A ladder of bounds on the lowest ¹A₁, ³B₂ and ¹B₂ levels of C₃¹⁶⁺ (isosceles triangle with apex angle 120°, R = 0.3 bohr)

Two electrons move in the continuum around fixed nuclei: C(1) and C(3) are each a distance R from C(2), at an angle of 120°, where R = 0.3. In atomic units Ĥ = h₁ + h₂ + 1/r₁₂, with h = −∇²/2 − 6/r_C(1) − 6/r_C(2) − 6/r_C(3). Energies omit the nuclear repulsion, 2·36/0.3 + 36/0.5196 ≈ 309.28. The point group is C2v, with C(1) at (0, 0.26, −0.05), C(2) at (0, 0, 0.10) and C(3) at (0, −0.26, −0.05). In each of the sectors ¹A₁ (totally symmetric), ³B₂ (transforming like y) and ¹B₂, the levels are E₀ ≤ E₁ ≤ …, with each multiplet counted once. Enclose E₀.

Bounds are rounded outwards (lower ones and ρ down, upper ones up). Percentage gaps come from the printed numbers.

The simplest bound unites the centres. With the hydrogen-like g_A = −∇²/2 − 18/r_A, h = (1/3)g_C(1) + (1/3)g_C(2) + (1/3)g_C(3), so dropping the repulsion and filling each g's shells gives at least −324 for singlets (1s²) and −202.5 for triplets (1s 2s). The states of h below −7.5 are counted by the eigenvalues above 1 of its Birman–Schwinger kernel. Expanding that in 1950 Sturmians, with a bound on the rest, shows that eigenvalue number 31 is at most 0.97, so there are only 30: 13×a₁ + 7×b₂ + 7×b₁ + 3×a₂. Gaussian orbitals |i⟩ approximate those, and 6×a₁ + 3×b₂ + a₂ + 3×b₁ more allow for correlation. Bounds on their residuals prove h ≥ Σ eᵢ|i⟩⟨i| − 7.5(1 − P), where P projects on all 43. These are the main ones used below, with their radius about the centre of charge, their mean inverse distance from each kind of centre (which shows where they sit) and their e:

orbital | √⟨r²⟩ | ⟨1/r_C(1)⟩ | ⟨1/r_C(2)⟩ | e
1a₁ | 0.247 | 3.94 | 6.09 | −59.705
1b₂ | 0.346 | 4.67 | 3.24 | −43.492
2a₁ | 0.382 | 3.20 | 4.25 | −33.183
3a₁ | 0.54 | 2.37 | 2.85 | −24.734
2b₂ | 0.62 | 2.04 | 2.04 | −18.645
3b₂ | 0.79 | 1.81 | 1.61 | −17.500

¹A₁ has 19·20/2 (a₁⊗a₁) + 10·11/2 (b₂⊗b₂) + 10·11/2 (b₁⊗b₁) + 4·5/2 (a₂⊗a₂) = 310 configurations. ³B₂ has 19·10 (a₁⊗b₂) + 10·4 (b₁⊗a₂) = 230 configurations. ¹B₂ has 19·10 (a₁⊗b₂) + 10·4 (b₁⊗a₂) = 230 configurations. Without repulsion a configuration has its bare energy, the sum of its e. A state with an electron outside P is only known to lie above −59.705 − 7.5 = −67.205, a ceiling on every bound from these orbitals. Bazley's projection restores part of the repulsion: by Cauchy–Schwarz, 1/r₁₂ is at least the operator that is (Q r₁₂ Q)⁻¹ on a set Q of configurations and 0 elsewhere, so that replacement lowers every level.

Alone in Q, a configuration is lifted by 1/⟨r₁₂⟩, which is less than its true ⟨1/r₁₂⟩, while the others stay at their bare energies. The lowest few are:

sector | configuration | bare | ⟨r₁₂⟩ | bare + 1/⟨r₁₂⟩ | ⟨1/r₁₂⟩
¹A₁ | (1a₁)² | −59.705 − 59.705 = −119.410 | 0.3161 | −116.25 | 4.16
¹A₁ | 1a₁ 2a₁ | −59.705 − 33.183 = −92.888 | 0.3801 | −90.26 | 3.71
¹A₁ | (1b₂)² | −43.492 − 43.492 = −86.984 | 0.4366 | −84.69 | 3.34
¹A₁ | 1a₁ 3a₁ | −59.705 − 24.734 = −84.439 | 0.5273 | −82.54 | 2.71
³B₂ | 1a₁ 1b₂ | −59.705 − 43.492 = −103.197 | 0.4642 | −101.04 | 2.46
³B₂ | 1a₁ 2b₂ | −59.705 − 18.645 = −78.350 | 0.6210 | −76.74 | 1.91
³B₂ | 1a₁ 3b₂ | −59.705 − 17.500 = −77.205 | 0.7818 | −75.93 | 1.52
³B₂ | 1b₂ 2a₁ | −43.492 − 33.183 = −76.675 | 0.5171 | −74.74 | 2.28
¹B₂ | 1a₁ 1b₂ | −59.705 − 43.492 = −103.197 | 0.3207 | −100.08 | 4.10
¹B₂ | 1a₁ 2b₂ | −59.705 − 18.645 = −78.350 | 0.6154 | −76.73 | 2.05
¹B₂ | 1a₁ 3b₂ | −59.705 − 17.500 = −77.205 | 0.7771 | −75.92 | 1.71
¹B₂ | 1b₂ 2a₁ | −43.492 − 33.183 = −76.675 | 0.4287 | −74.34 | 3.17

With Q made of all configurations of the lowest orbitals (22 s in all), each sector's first two levels are bounded as follows:

orbitals | size of Q in ¹A₁ | E₀ ≥ | E₁ ≥ | size of Q in ³B₂ | E₀ ≥ | E₁ ≥ | size of Q in ¹B₂ | E₀ ≥ | E₁ ≥
1 | 1 | −116.247 | −92.888 | 0 | −103.197 | −78.350 | 0 | −103.197 | −78.350
2 | 2 | −116.134 | −92.888 | 1 | −101.043 | −78.350 | 1 | −100.079 | −78.350
3 | 4 | −116.049 | −90.148 | 2 | −101.012 | −78.350 | 2 | −100.039 | −78.350
4 | 5 | −116.031 | −90.148 | 2 | −101.012 | −78.350 | 2 | −100.039 | −78.350
6 | 12 | −115.937 | −90.122 | 4 | −100.946 | −78.350 | 4 | −99.980 | −78.350
9 | 18 | −115.921 | −90.099 | 13 | −100.912 | −76.724 | 13 | −99.875 | −76.704
13 | 34 | −115.899 | −89.986 | 21 | −100.911 | −76.722 | 21 | −99.872 | −76.703
30 | 153 | −115.852 | −89.933 | 112 | −100.884 | −76.648 | 112 | −99.821 | −76.627
36 | 211 | −115.814 | −89.874 | 167 | −100.855 | −76.571 | 167 | −99.675 | −76.539
43 | 310 | −115.589 | −89.593 | 230 | −100.784 | −76.537 | 230 | −99.465 | −76.509

For a normalized ψ of K symmetrized correlated Gaussians, λ = ⟨Ĥ⟩ is an upper bound and r = (Ĥ − λ)ψ is the residual. If λ < ρ ≤ E₁, then (Ĥ − E₀)(Ĥ − ρ) ≥ 0, which gives Temple's E₀ ≥ λ − ‖r‖²/(ρ − λ). Even with half its kinetic energy, h is certified to stay above −80. So with T the electrons' kinetic energy and any s > 0, Ĥ + c ≥ (T + s)/2 for c = 160 + s/2. Dividing the product by Ĥ + c discounts the residual's short wavelengths, and gives the weighted bound E₀ ≥ λ − μ(ρ + c)/(ρ − λ) for a certified μ ≥ 2⟨r|(T + s)⁻¹|r⟩. Both norms are rounded up far enough to cover the rounding of λ.

¹A₁ has ρ = −89.6, s = 20 and c = 170:

K | λ | ‖r‖² | μ | Temple's bound | weighted bound | seconds
4 | −114.680 | 815 | 1.37 | −147.2 | −119.072 | 0.1
8 | −115.144 | 591 | 0.460 | −138.3 | −116.592 | 0.3
16 | −115.289 | 271 | 0.0965 | −125.9 | −115.592 | 0.5
32 | −115.3216 | 136 | 0.0146 | −120.61 | −115.3673 | 1.3
64 | −115.32662 | 48.8 | 0.00147 | −117.23 | −115.33122 | 4.0
128 | −115.327102 | 22.6 | 0.000162 | −116.206 | −115.327609 | 12
256 | −115.3271485 | 8.86 | 1.78×10⁻⁵ | −115.672 | −115.3272042 | 47

In the last row ρ − λ = 25.7271485, so the weighted bound subtracts 1.78×10⁻⁵·80.4/25.7271485 ≤ 0.0000557.

³B₂ has ρ = −76.54, s = 50 and c = 185:

K | λ | ‖r‖² | μ | Temple's bound | weighted bound | seconds
4 | −100.021 | 816 | 1.31 | −134.8 | −106.072 | 0.1
8 | −100.499 | 511 | 0.437 | −121.9 | −102.478 | 0.2
16 | −100.685 | 280 | 0.0822 | −112.3 | −101.055 | 0.6
32 | −100.7158 | 145 | 0.0127 | −106.72 | −100.7728 | 1.3
64 | −100.72047 | 58.5 | 0.00127 | −103.14 | −100.72617 | 3.9
128 | −100.720923 | 17.2 | 0.000126 | −101.433 | −100.721489 | 12
256 | −100.7209607 | 9.19 | 1.87×10⁻⁵ | −101.102 | −100.7210446 | 48

In the last row ρ − λ = 24.1809607, so the weighted bound subtracts 1.87×10⁻⁵·108.46/24.1809607 ≤ 0.0000839.

¹B₂ has ρ = −76.51, s = 50 and c = 185:

K | λ | ‖r‖² | μ | Temple's bound | weighted bound | seconds
4 | −98.434 | 822 | 1.38 | −136.0 | −105.263 | 0.1
8 | −98.942 | 505 | 0.466 | −121.5 | −101.196 | 0.3
16 | −99.129 | 287 | 0.0978 | −111.9 | −99.599 | 0.6
32 | −99.1660 | 164 | 0.0160 | −106.41 | −99.2427 | 1.3
64 | −99.17203 | 60.9 | 0.00171 | −101.86 | −99.18022 | 3.8
128 | −99.172645 | 21.3 | 0.000196 | −100.113 | −99.173584 | 12
256 | −99.172707 | 11.0 | 2.67×10⁻⁵ | −99.659 | −99.172835 | 47

In the last row ρ − λ = 22.662707, so the weighted bound subtracts 2.67×10⁻⁵·108.49/22.662707 ≤ 0.000128.

Here are the lower bounds together. In brackets is each one's gap to the best upper bound, relative to the ionization energy (the ion's ground energy, from a separate trial function, less this level's upper bound: −59.691 + 115.327 = 55.636 for ¹A₁, −59.691 + 100.720 = 41.029 for ³B₂, −59.691 + 99.172 = 39.481 for ¹B₂).

method | ¹A₁ | ³B₂ | ¹B₂
united centres | −324 (375%) | −202.5 (248%) | −324 (569%)
bare | −119.410 (7.3%) | −103.197 (6.0%) | −103.197 (10%)
Bazley, one configuration | −116.247 (1.7%) | −101.043 (0.78%) | −100.079 (2.3%)
Bazley, 43 orbitals | −115.589 (0.47%) | −100.784 (0.15%) | −99.465 (0.74%)
Temple | −115.672 (0.62%) | −101.102 (0.93%) | −99.659 (1.2%)
weighted | −115.3272042 (0.00010%) | −100.7210446 (0.00020%) | −99.172835 (0.00032%)
E₀ ∈ | [−115.3272042, −115.3271485] | [−100.7210446, −100.7209607] | [−99.172835, −99.172707]

³B₂ − ¹A₁ is in [14.6061039, 14.6062435], and the first row whose bound on ³B₂ proves that order is "bare". ¹B₂ − ¹A₁ is in [16.1543135, 16.1544972], and the first row whose bound on ¹B₂ proves that order is "bare". Adding at least 309.282 for the centres puts ¹A₁ above 193.954, at least 229.954 above separated ground-state C⁵⁺ + C⁵⁺ + C⁶⁺ (−18 − 18 = −36). Adding at least 309.282 for the centres puts ³B₂ above 208.560, at least 244.560 above separated ground-state C⁵⁺ + C⁵⁺ + C⁶⁺. The lowest triplet is ³B₂, as the same methods give ³A₁ ≥ −90.416, ³B₁ ≥ −85.811 and ³A₂ ≥ −75.897. The last trial functions have these means, which are not bounds (Σ runs over the electrons, and equivalent centres are averaged):

state | kinetic energy | r₁₂ | 1/r₁₂ | Σ1/r_C(1) | Σ1/r_C(2)
¹A₁ | 46.486 | 0.330 | 3.950 | 7.881 | 11.865
³B₂ | 55.161 | 0.472 | 2.420 | 8.588 | 9.208
¹B₂ | 54.349 | 0.336 | 3.884 | 8.435 | 9.363